Finite-size gap criteria for a spin-1 chain with a polarized valence bond

On an infinite chain with the spin-1 states |+⟩, |0⟩, |−⟩, Ω has amplitudes ⋯A(s₁)A(s₂)⋯, where
A(+) = [[0,1], [0,0]]
A(0) = [[1,0], [0,−3]]
A(−) = [[0,0], [−1,0]]
In H = Σhᵢ, each h projects 2 adjacent sites on the kernel of their density matrix in Ω. Bound the bulk gap Δ.

All bounds are rounded outwards (lower ones down, upper ones up). The percentage width comes from the printed bounds, as does the percentage after “at least”, which is rounded down.

The entries of A(s₁)A(s₂) give the 2-site states that occur in Ω:
(1,1): −|+−⟩ + |00⟩
(1,2): −3|+0⟩ + |0+⟩
(2,1): 3|0−⟩ − |−0⟩
(2,2): 9|00⟩ − |−+⟩
They span 4 of 9 dimensions. Products of length 2 span all 2×2 matrices and 3 sites have exactly 4 zero-energy states. So on any longer stretch those differ only by their end indices, and Ω is the infinite chain's only one. The range of h is the orthogonal complement, spanned by these orthogonal vectors (squared norms in brackets):
φ₁ = |++⟩ (1)
φ₂ = |−−⟩ (1)
φ₃ = |+0⟩ + 3|0+⟩ (10)
φ₄ = |+−⟩ + |00⟩ + 9|−+⟩ (83)
φ₅ = |0−⟩ + 3|−0⟩ (10)

H² is H plus anticommutators, and only those of overlapping terms can be negative. Projectors obey {h₁,h₂} ≥ −c(h₁ + h₂), where c² is the largest eigenvalue x < 1 of h₁h₂. Its distinct blocks with such an x above 0, with the inner products of the unnormalized vectors:
φ₁|0⟩, φ₃|+⟩ against |0⟩φ₁, |+⟩φ₃: [[0,1], [3,3]]; (100x − 9)(x − 1) = 0; x = 9/100
φ₁|−⟩, φ₃|0⟩, φ₄|+⟩ against |−⟩φ₁, |0⟩φ₃, |+⟩φ₄: [[0,0,1], [0,3,1], [9,3,9]]; (6889x − 81)(100x − 9)(x − 1) = 0; x = 9/100
φ₃|−⟩, φ₄|0⟩, φ₅|+⟩ against |−⟩φ₃, |0⟩φ₄, |+⟩φ₅: [[0,3,1], [9,1,3], [9,9,0]]; x = 0.0201
So c ≤ 0.3: H² ≥ (1 − 2c)H gives Δ ≥ 2/5.

Finite-size criteria. Let εₘ be the least nonzero level of m consecutive terms. Here ε₂ ≥ 7/10, so for weights wⱼ the translates of (Σwⱼhⱼ)² sum to at least ε₂(Σwⱼ)²H/2, by Cauchy–Schwarz. That sum counts the products of terms n apart with weight qₙ = Σwⱼwⱼ₊ₙ. Compared with q₁H², it lacks only products of commuting terms, which are ≥ 0, and h² = h bounds its excess.
Knabe's flat weights: w = (1, 1), q = (2, 1), so H² + H ≥ (2²/2)·7/10H, and Δ ≥ 2/5.

The transfer map E(X) = ΣA(s)XA(s)ᵀ is [[1,1], [1,9]] on X₁₁,X₂₂ and −3 on X₁₂ (likewise transposed). From (x + 3)²(x² − 10x + 8) = 0 its top eigenvalue is λ = 5 + √17, with left eigenvector L = diag(1, 8.123) and right R = diag(1, 8.123). The next in modulus is −3, so the correlation length is 0.899.

Upper bound. Superpose, with phases zˣ = e^(ikx), the states in which site x has B in place of A, where B(+) = e₂₂, B(0) = 0, B(−) = 0 in matrix units eᵢⱼ. A term of H feels only the copies with B under it, and each φ with N ≠ 0 contributes (from unrounded λ, L and R, here and below):
φ | N = ⟨φ|BA + zAB⟩ | tr(N†LNR)/‖φ‖²
φ₁ | ze₁₂ | 8.1231
φ₃ | (−3−9z)e₂₂ | 593.86 + 356.32 cos k
φ₄ | −e₂₁ | 0.097869
The sum 602.08 + 356.32 cos k, over λ²tr(LR) = 5575.2, is the energy per site: 0.04408 at k = π. Copies 0,1,2,3 sites apart overlap by 0.108, 0, 0, 0, and the Fourier sum of all overlaps is the squared norm per site, 0.1080. So Δ ≤ 0.409. The single mode Σₓe^(ikx)(Oₓ − ⟨O⟩)Ω with O = |+⟩⟨0| and k = π gives 0.416. Optimizing B on 1, 2, 3, 4, 5 sites (8, 24, 72, 216, 648 parameters, 2 s) gives Δ ≤ 0.40608, 0.40580, 0.40578, 0.40578, 0.40578 at k = π.

The lower bounds from each length follow. A semidefinite program also finds a γ for which H² − γH splits into positive m-term pieces and positive distant products, so Δ ≥ γ.
m | largest matrix | εₘ ≥ | Knabe | unknowns in the program | γ | seconds
2 | 7 | 7/10 | 2/5 | 5 | 0.4000 | 0.03
3 | 19 | 0.5774 | 0.3661 | 59 | 0.40487 | 0.07
4 | 51 | 0.5175 | 0.356 | 525 | 0.40558 | 0.3
5 | 141 | 0.4842 | 0.355 | – | not run | 0.05
6 | 393 | 0.4637 | 0.356 | – | not run | 0.4

So 0.40558 ≤ Δ ≤ 0.40578, a width of 0.049% of the upper bound. The level ε₆ exceeds Δ by at least 14%.

Multiplying A(0) by t and rebuilding h gives these brackets, from γ on 4 terms and B on 4 sites:
t | correlation length | Δ
1/3 | 0.894 | 0.385 to 0.387
1/2 | 0.789 | 0.469 to 0.470
1 | 0.899 | 0.405 to 0.406
2 | 0.910 | 0.400 to 0.401
3 | 0.910 | 0.400 to 0.401